A donor with three different masses

The masses along x, y and z are 1, 1.25 and 10. In effective atomic units H = ½p_x² + 0.4p_y² + 0.05p_z² − 1/r. Enclose E, the second level with odd parity under x → −x, even parity under y → −y and even parity under z → −z, in the 3D continuum.

Bounds are rounded outwards (lower ones down, upper ones up). Gaps and percentages come from the printed numbers.

Lowering every inverse mass to 0.1 leaves a Coulomb level with n = 3, so E ≥ −1/(2·0.1·3²) ≥ −0.55556.

To prove E ≥ ε, show that H − ε has at most one negative eigenvalue. For a share t of the kinetic energy, write H − ε = [t(p² + λ²)/2 − 1/r] + W. The bracket is diagonal in the Sturmians, which are Coulomb functions with the common exponent λ and ⟨1/r⟩ = 1. Its entries are tλn − 1, with n = radial nodes + ℓ + 1, so only the first few are negative. W is a sum of squares ‖Xψ‖². Projecting each Xψ on a few Sturmians can only lower it, and leaves a finite matrix (Bazley–Fox).

Take t = 0.1, λ = 1.75 and ε = −0.15313, so that W = 0.45p_x² + 0.35p_y² + 0.000005. Drop the last term, which is positive. Let c₁ to c₈ be ψ's coefficients on (nℓ, abs(m)) = (2p, 1), (3p, 1), (4p, 1), (4f, 3), (4f, 1), (5p, 1), (5f, 3), (5f, 1). The bracket is nonnegative on all others, and on these it gives
  −0.65c₁² − 0.475c₂² − 0.3c₃² − 0.3c₄² − 0.3c₅² − 0.125c₆² − 0.125c₇² − 0.125c₈².
Projected on n ≤ 4, the term in p_x² adds
  0.9250(c₁ + (33/74)c₂ − (8√10/185)c₃ − (18/37)c₄ + 0.3768c₅ − (6√5/185)c₆ − (9√2/74)c₇ + (9√30/370)c₈)²
  + 1.054(c₂ + (7√10/55)c₃ + (1/33)c₄ − (√15/165)c₅ − (4√5/55)c₆ − (3√2/11)c₇ + (3√30/55)c₈)²
  + 0.9020(c₃ + (√10/42)c₄ − (√6/42)c₅ + (√2/2)c₆ + (2√5/21)c₇ − (2√3/21)c₈)²
  + 0.4500(c₄ + (√2/4)c₇)²
  + 0.4500(c₅ + (√2/4)c₈)²
  + 0.3938(c₆)²
  + 0.3938(c₇)²
  + 0.3938(c₈)².
The term in p_y² adds
  0.2333(c₁ + (3/8)c₂ − (√10/10)c₃ + (3/2)c₄ + (√15/10)c₅ − (3√5/40)c₆ + (3√2/8)c₇ + (√30/40)c₈)²
  + 0.2297(c₂ − (√5/5)c₆ + √2 c₇ + (√30/15)c₈)².
The sum has the diagonal 0.508, 1.03, 0.813, 0.900, 0.320, 0.805, 1.08, 0.495. Eliminating c₈ down to c₁ gives the pivots 0.495, 1.07, 0.717, 0.222, 0.727, 0.278, −0.207, 0.247. With only one negative pivot, E ≥ −0.15313.

Now every square is projected on n ≤ N + 1 and ℓ ≤ max ℓ + 1. The upper bound is Rayleigh–Ritz's on n ≤ N, with its own λ, and both are checked in interval arithmetic.
N | max ℓ | functions | λ | t | lower | upper | gap/binding | seconds, given λ
3 | 2 | 2 | 1.7 | 0.099 | −0.152 | −0.070 | 0.83 | 0.05
4 | 3 | 5 | 1.6 | 0.099 | −0.134 | −0.077 | 0.58 | 0.05
6 | 5 | 14 | 1.6 | 0.089 | −0.115 | −0.0902 | 0.25 | 0.08
8 | 7 | 30 | 1.2 | 0.099 | −0.1028 | −0.0956 | 0.073 | 0.08
11 | 10 | 70 | 1.2 | 0.099 | −0.09890 | −0.09753 | 0.014 | 0.1
15 | 11 | 154 | 1.5 | 0.087 | −0.09838 | −0.09806 | 0.0033 | 0.1
21 | 13 | 336 | 1.5 | 0.087 | −0.098271 | −0.098199 | 7.3e-4 | 0.4
29 | 16 | 672 | 1.2 | 0.099 | −0.098248 | −0.098231 | 1.7e-4 | 1
The binding energy obeys 0.098231 ≤ −E ≤ 0.098248, and relative gaps use its lower end. The earlier lower bounds fall short of the best upper one by 466% (heaviest mass) and 56% (the worked projection).

At N = 15 and ε = −0.09838, W = 0.4565p_x² + 0.3565p_y² + 0.0065p_z² + 0.000505. Without the term in p_x², the bound is −0.39; without p_y², the bound is −0.139; without p_z², the bound is −0.1021.

Keeping only the lowest angular momenta, at N = 15 and the same λ, with t searched afresh:
max ℓ | its weight in ψ at N = 29 (uncertified) | lower | upper
1 | 0.6167 | none found | −0.0712
3 | 0.2193 | −0.122 | −0.084
5 | 0.1138 | −0.1063 | −0.0922
7 | 0.0374 | −0.1005 | −0.0961
9 | 0.0099 | −0.09880 | −0.09762

The best Ritz function's moments (uncertified) are ⟨1/r⟩ ≈ 0.196, ⟨x²⟩ ≈ 29.9, ⟨y²⟩ ≈ 8.77, ⟨z²⟩ ≈ 9.43, ⟨p_x²⟩ ≈ 0.112, ⟨p_y²⟩ ≈ 0.0432 and ⟨p_z²⟩ ≈ 0.500.

Other levels, bounded the same way:
sector | level | lower | upper | level − E ≥ | ≤
even in x, even in y, even in z | 1 | −1.00663 | −1.00641 | −0.90840 | −0.90816
even in x, even in y, odd in z | 1 | −0.421958 | −0.421917 | −0.323727 | −0.323669
even in x, odd in y, even in z | 1 | −0.201792 | −0.201772 | −0.103561 | −0.103524
odd in x, even in y, even in z | 1 | −0.182497 | −0.182491 | −0.084266 | −0.084243

Varying the mass along z:
mass along z | binding at least | at most
3 | 0.072845 | 0.072848
7 | 0.089629 | 0.089639
10 | 0.098231 | 0.098248
14 | 0.10669 | 0.10701